8 + 6 unequal charges on the sphere S² with the Gaussian core exp(−3r²)

14 classical particles lie on the unit sphere in ℝ³: 8 of kind A with charge q = 1 and 6 of kind B with charge q = 10. A pair at chord distance r has the energy qq′ times exp(−3r²). Enclose the lowest total energy E₀.

Bounds are rounded outwards (lower ones down, upper ones up). Unless stated otherwise, gaps come from the printed bounds.

With t = x·y = 1 − r²/2, two unit charges have f(t) = exp(6t − 6). The zonal polynomials of S² are P₁ = t, P₂ = (3t² − 1)/2, P₃ = (5t³ − 3t)/2, P₄ = (35t⁴ − 30t² + 3)/8, … By the addition theorem, Σ_ij z_i z_j P_k(t_ij) ≥ 0 for any weights z.

First take z = q. Then any h = Σ c_k P_k ≤ f with c₁, c₂, … ≥ 0 gives E₀ ≥ [4624c₀ − 608h(1)]/2, as Σq = 68 and Σq² = 608. That is the Delsarte–Yudin problem for M = 289/38 ≈ 7.605 equal particles. If their low multipoles vanished, a particle's partners would have Σ t^j = M⟨t^j⟩ − 1, with the uniform average ⟨t^j⟩, that is −1, 1.5351, −1, 0.5211, … The best h of degree m touches f at the nodes t of their Gauss or Radau rule, with weights w, and proves 304 Σ w f. The table uses the unrounded t and w.
m | t (w) | f(t) | lower bound
1 | −0.151 (6.61) | 0.0009994 | 2.0
2 | −1 (1.49), 0.095 (5.12) | 6.144×10⁻⁶, 0.004395 | 6.8
3 | −0.752 (2.43), 0.197 (4.18) | 2.719×10⁻⁵, 0.008100 | 10.31

A single h touches f at the same t for all pairs, whatever their charges. Instead give pairs of the kinds a and b their own h_ab = c_ab + Σ G_k[a, b] P_k ≤ f. If the matrices G_k are positive semidefinite, each multipole term T_k = ½ Σ_ij q_i q_j G_k[a_i, a_j] P_k(t_ij) is nonnegative, and E is a constant plus Σ_pairs qq′(f − h_ab) + Σ T_k. A certificate of degree 4, checked in interval arithmetic, is
h_AA = 0.053606 + 0.1966 P₁ + 0.22165 P₂ + 0.19921 P₃ + 0.12056 P₄
h_AB = 0.038195 + 0.09159 P₁ + 0.08924 P₂ + 0.0519 P₃ + 0.01346 P₄
h_BB = 0.019127 + 0.04267 P₁ + 0.03593 P₂ + 0.01446 P₃ + 0.00151 P₄
The G_k pass an exact positivity test, with determinants 1.9×10⁻⁷, 1.1×10⁻⁷, 0.00019, 8.7×10⁻⁷. The constant is qq′c_ab for each pair, less ½q² Σ_k G_k[a, a] for each particle:
E₀ ≥ 28 × 0.053606 + 480 × 0.038195 + 1500 × 0.019127 − 4 × 0.73802 − 300 × 0.09457 = 17.201988.

Semidefinite programs give the best certificates. The middle columns are the dual optimum's nearest shell with at least 0.05 partners, as t (partners), and are uncertified.
degree | A around A | A around B | B around B | lower bound | seconds
1 | 0.073 (7) | −0.054 (8) | −0.181 (5) | 2.2 | 0.08
2 | 0.43 (6.55) | 0.238 (5.65) | 0.052 (4.01) | 8.4 | 0.1
4 | 0.785 (4.39) | 0.383 (3.88) | 0.165 (3.31) | 17.21 | 0.2
5 | 0.811 (3.74) | 0.403 (3.75) | 0.165 (3.31) | 17.75 | 0.2
6 | 0.849 (3.25) | 0.401 (3.46) | 0.183 (3.23) | 18.417 | 0.2
10 | 0.951 (0.82) | 0.379 (3.35) | 0.188 (3.29) | 18.509 | 0.5
18 | 1 (0.19) | 0.38 (3.34) | 0.189 (3.29) | 18.510 | 0.9

The best of 800 numerical descents (point group Cs) has its nearest pairs in these ranges (up to four in a row).
pairs | t (partners) | energy of all such pairs
A around A | 0.97 to 0.93 (1), 0.84 (0.5), 0.75 (0.5), 0.66 (0.5) | 4.681
A around B | 0.48 to 0.39 (3.17), 0.23 to 0.2 (1), 0.02 (0.17), −0.24 (0.33) | 7.615
B around B | 0.23 to 0.15 (3), −0.53 (0.33), −0.62 (0.67), −0.76 (0.33) | 6.897
So 18.510 ≤ E₀ ≤ 19.193. Relative to the upper bound, the gap is 46% with a single h of degree 3, and with matrices 89% at degree 1, 56% at 2, 10% at 4, 7.5% at 5, 4.0% at 6, 3.6% at 10 and 3.6% at 18.

From unrounded values, the last gap comes from f − h on AB pairs (29%), f − h on BB pairs (17%), f − h on AA pairs (13%), T₅ (11%) and other terms, each no larger (30% in all). In the degree-18 certificate, the top eigenvectors of G₁, G₂, …, times the charges, weight a B 4.46, 3.91, 2.67, 0.96, −0.62, −1.6, −1.24, 0.44 times as much as an A, against the charge ratio 10.